Classical Heisenberg spins on the 1/5-depleted square lattice, with J₁, J₁′, J₂′, J₃ and J₃′

The infinite 1/5-depleted square lattice consists of the integer points (x, y) with x + 2y not divisible by 5, with metric R² = x² + y². Each site has a classical unit vector S in three dimensions, and H = Σ J Sᵢ·Sⱼ, counting each pair once, with couplings labelled by symmetry class.

class | R² | example | pairs per site
1 | 1 | (1,0) to (2,0) | 1
1′ | 1 | (0,1) to (1,1) | 1/2
2′ | 2 | (1,0) to (2,1), ends share 2 class-1 neighbours | 1/2
3 | 4 | (1,0) to (3,0), a site at its midpoint | 1
3′ | 4 | (−1,0) to (1,0), no site at its midpoint | 1/2

Bound the ground-state energy per site, E₀, for (J₁, J₁′, J₂′, J₃, J₃′) = (6, −5, 1, 1, 1), (−6, −3, −1, 2, 1), (10, 10, −2, 4, −3) and (−5, 1, −2, 1, 1).

Decimal bounds are rounded outwards (lower ones down, upper ones up). Gaps come from the printed bounds.

The Luttinger–Tisza method relaxes |S| = 1 on every site to ⟨|S|²⟩ = 1 on average. The energy is then a quadratic form in Fourier modes, so E₀ ≥ min λ(k), where λ is the lowest eigenvalue of Λ = ½ Σ J e^(ik·r), summed over the separations r from one sublattice to another. Here k·r = ux + vy, and the sublattices are those of (0,1), (0,2), (1,0) and (1,1). The nonzero upper entries are
Λ₁₂ = Λ₃₄ = (1/2)J₁ e^(iv) + (1/2)J₃ e^(2iu)
Λ₁₃ = Λ₂₄ = (1/2)J₁ e^(−iu) + (1/2)J₃ e^(2iv)
Λ₁₄ = (1/2)J₁′ e^(iu) + (1/2)J₂′ e^(i(−u+v)) + (1/2)J₃′ e^(−2iv)
Λ₂₃ = (1/2)J₁′ e^(iv) + (1/2)J₂′ e^(i(−u−v)) + (1/2)J₃′ e^(2iu)

Symmetric points of the zone, with some exact eigenvalues, are:
k₁ = (0°, 0°): (−J₁′ − J₂′ − J₃′)/2 (×2), (J₁′ + J₂′ + J₃′ − 2J₁ − 2J₃)/2, (2J₁ + J₁′ + J₂′ + 2J₃ + J₃′)/2
k₂ = (36°, 72°)
k₃ = (108°, 36°): (J₁′ − J₂′ − J₃′)/2 (×2), (2J₁ − J₁′ + J₂′ − 2J₃ + J₃′)/2, (J₂′ + 2J₃ + J₃′ − 2J₁ − J₁′)/2

For (6, −5, 1, 1, 1), in terms of each class's mean C = ⟨Sᵢ·Sⱼ⟩, the energy per site is E = 6C₁ − (5/2)C₁′ + (1/2)C₂′ + C₃ + (1/2)C₃′ ≥ −21/2. A squared sum of the spins a, b, c, … of a cluster is never negative, and averaging it over the cluster's symmetry images constrains these means. Brackets give the classes of its pairs. Elaborate squares can do better than simple ones, but are listed only where they match the best bound from λ.
On the right triangle a (1,0), b (2,0), c (1,1) [ab, ac in class 1; bc in 2′], ⟨|2a + b + c|²⟩ = 6 + 8C₁ + 2C₂′, so L₁ = 3 + 4C₁ + C₂′ ≥ 0.
On the square a (0,−1), b (−1,0), c (1,0), d (0,1) [ab, ac, bd, cd in a further class 2, with R² = 2; ad, bc in 3′], ⟨|a + b + c + d|²⟩ = 4 + 4C₃′ + 8C₂, so 1 + C₃′ + 2C₂ ≥ 0. On a (1,0), b (2,0), c (0,1), d (1,1), e (2,2) [ab, ad in 1; cd in 1′; ac, de in 2; bd in 2′; be in 3; ce in a further class 4, with R² = 5; ae, bc in a further class 4″, with R² = 5], ⟨|a − b − c + 2d − e|²⟩ = 8 + 2C₁ − 4C₁′ − 4C₂′ + 2C₃ − 6C₂ + 2C₄, so 4 + C₁ − 2C₁′ − 2C₂′ + C₃ − 3C₂ + C₄ ≥ 0. On a (1,0), b (2,0), c (0,1), d (2,1), e (2,2) [ab, bd in 1; de in 1′; ac in 2; ad in 2′; be, cd in 3; ce in 4; ae, bc in 4″], ⟨|a + b − c − 2d + e|²⟩ = 8 − 2C₁ − 4C₁′ − 4C₂′ + 6C₃ − 2C₂ − 2C₄, so 4 − C₁ − 2C₁′ − 2C₂′ + 3C₃ − C₂ − C₄ ≥ 0. Adding these three with weights 2, 1 and 1 cancels C₂ and C₄ and leaves 10 − 4C₁′ − 4C₂′ + 4C₃ + 2C₃′ ≥ 0, or L₂ = 5 − 2C₁′ − 2C₂′ + 2C₃ + C₃′ ≥ 0. So E + 17/2 = (3/2)L₁ + (1/2)L₂ + (3/2)(1 − C₁′) ≥ 0.
In floating point, λ = −17/2, −13/2, −7/2 at the symmetric points. The least found is −17/2, at k₁.
Collinear spins at azimuth k·r + φ on the site at r (one φ for each sublattice), with k = (0°, 0°), φ = (0°, 180°, 180°, 0°), all at polar angle 90° (as whenever none is given), have C = (−1, 1, 1, −1, 1) and E = −17/2. So E₀ = −17/2. Relative to the size of the upper bound, the gaps were 24% (bonds) and 0 (squares). The lower bound used only ⟨|S|²⟩ = 1, so it holds for every mode. The uniform mode has eigenvalue 11/2, so at magnetization M, E ≥ −17/2 + 14M², and a field h ≥ 28, which adds −hM, saturates the spins.

For (−6, −3, −1, 2, 1), E = −6C₁ − (3/2)C₁′ − (1/2)C₂′ + 2C₃ + (1/2)C₃′ ≥ −21/2.
On (1,0), (2,0), (3,0) [ab in 1; bc in 1′; ac in 3], L₃ = ⟨|a − b + c|²⟩ = 3 − 2C₁ − 2C₁′ + 2C₃ ≥ 0.
On the sites of L₃, ⟨|2a − b + c|²⟩ = 6 − 4C₁ − 2C₁′ + 4C₃, so L₄ = 3 − 2C₁ − C₁′ + 2C₃ ≥ 0. So E + 8 = (1/2)L₃ + (1/2)L₄ + 4(1 − C₁) + (1/2)(1 − C₂′) + (1/2)(1 + C₃′) ≥ 0.
Here λ = −11/2, −7.1847, −13/2 at the symmetric points. The least found is −7.1863, at k = (24.2°, 75°). A grid of N steps along each reciprocal period misses at most B(2π/N)²/8, where B sums bounds on Λ's second derivatives in those phases. With B = 19/5, the grids N = 8, 64, 8192 (refined only where needed, in interval arithmetic) have the least λ = −7.1847, −7.1863, −7.1863, and so prove E₀ ≥ −7.48, −7.1909, −7.1864, in 0.1 s.
Coplanar spins with k = (11.9°, 83.5°), φ = (0°, −93.4°, 28.4°, −65°) have C = (0.97196, −0.15183, 0.94454, −0.30776, −0.72039) and E ≤ −7.0520. Coplanar spins, optimized in the 16-site cell with periods (4,−2), (2,4) (directions not listed), have C = (0.97017, 0.24243, 1, 0, −1) and E ≤ −7.1846. So −7.1864 ≤ E₀ ≤ −7.1846. The gaps were 46% (bonds), 11% (squares) and 0.025% (Luttinger–Tisza).

For (10, 10, −2, 4, −3), E = 10C₁ + 5C₁′ − C₂′ + 4C₃ − (3/2)C₃′ ≥ −43/2.
On the sites of L₃, ⟨|a + 2b + c|²⟩ = 6 + 4C₁ + 4C₁′ + 2C₃, so L₅ = 3 + 2C₁ + 2C₁′ + C₃ ≥ 0.
On a (0,−1), b (1,0), c (−1,1), d (0,1), e (1,1) [be, cd in 1; de in 1′; ab, bd in 2; ce in 3; ad in 3′; ac in 4; ae, bc in a further class 4′, with R² = 5], ⟨|b + c + 2d + e − a|²⟩ = 8 + 6C₁ + 4C₁′ + 2C₃ − 4C₃′ + 2C₂ − 2C₄, so 4 + 3C₁ + 2C₁′ + C₃ − 2C₃′ + C₂ − C₄ ≥ 0. On a (1,0), b (2,0), c (0,1), d (2,1), e (2,2) [ab, bd in 1; de in 1′; ac in 2; ad in 2′; be, cd in 3; ce in 4; ae, bc in 4″], ⟨|b + c + 2d + e − a|²⟩ = 8 + 2C₁ + 4C₁′ − 4C₂′ + 6C₃ − 2C₂ + 2C₄, so 4 + C₁ + 2C₁′ − 2C₂′ + 3C₃ − C₂ + C₄ ≥ 0. Adding these two cancels C₂ and C₄ and leaves 8 + 4C₁ + 4C₁′ − 2C₂′ + 4C₃ − 2C₃′ ≥ 0, or L₆ = 4 + 2C₁ + 2C₁′ − C₂′ + 2C₃ − C₃′ ≥ 0. So E + 27/2 = (1/2)L₁ + L₅ + (3/2)L₆ + 3(1 + C₁) ≥ 0.
Here λ = −23/2, −10.6803, −27/2 at the symmetric points. The least found is −27/2, at k₃.
Collinear spins with k = (108°, 36°), φ = (0°, 144°, −72°, 72°) have C = (−1, −1, 1, 1, 1) and E = −27/2. So E₀ = −27/2. The gaps were 59% (bonds) and 0 (squares).

For (−5, 1, −2, 1, 1), E = −5C₁ + (1/2)C₁′ − C₂′ + C₃ + (1/2)C₃′ ≥ −8.
On the square a (1,0), b (2,0), c (1,1), d (2,1) [ab, ac, bd, cd in 1; ad, bc in 2′], ⟨|a − b − c + d|²⟩ = 4 − 8C₁ + 4C₂′, so L₇ = 1 − 2C₁ + C₂′ ≥ 0.
On the square a (0,−1), b (−1,0), c (1,0), d (0,1) [ab, ac, bd, cd in 2; ad, bc in 3′], ⟨|a + b + c + d|²⟩ = 4 + 4C₃′ + 8C₂, so 1 + C₃′ + 2C₂ ≥ 0. On a (1,0), b (0,1), c (1,1), d (2,1) [ac, cd in 1; bc in 1′; ab in 2; ad in 2′; bd in 3], ⟨|b + c + 3d − 3a|²⟩ = 20 + 2C₁′ − 18C₂′ + 6C₃ − 6C₂, so 10 + C₁′ − 9C₂′ + 3C₃ − 3C₂ ≥ 0. Adding these two with weights 3 and 2 cancels C₂ and leaves L₈ = 23 + 2C₁′ − 18C₂′ + 6C₃ + 3C₃′ ≥ 0. So E + 7 = 2L₇ + (1/6)L₈ + (1 − C₁) + (1/6)(1 + C₁′) ≥ 0.
Here λ = −4, −6.5249, −7 at the symmetric points. The least found is −7, at k₃.
Collinear spins with k = (108°, 36°), φ = (0°, −36°, 108°, 72°) have C = (1, −1, 1, −1, 1) and E = −7. So E₀ = −7. The gaps were 14% (bonds) and 0 (squares).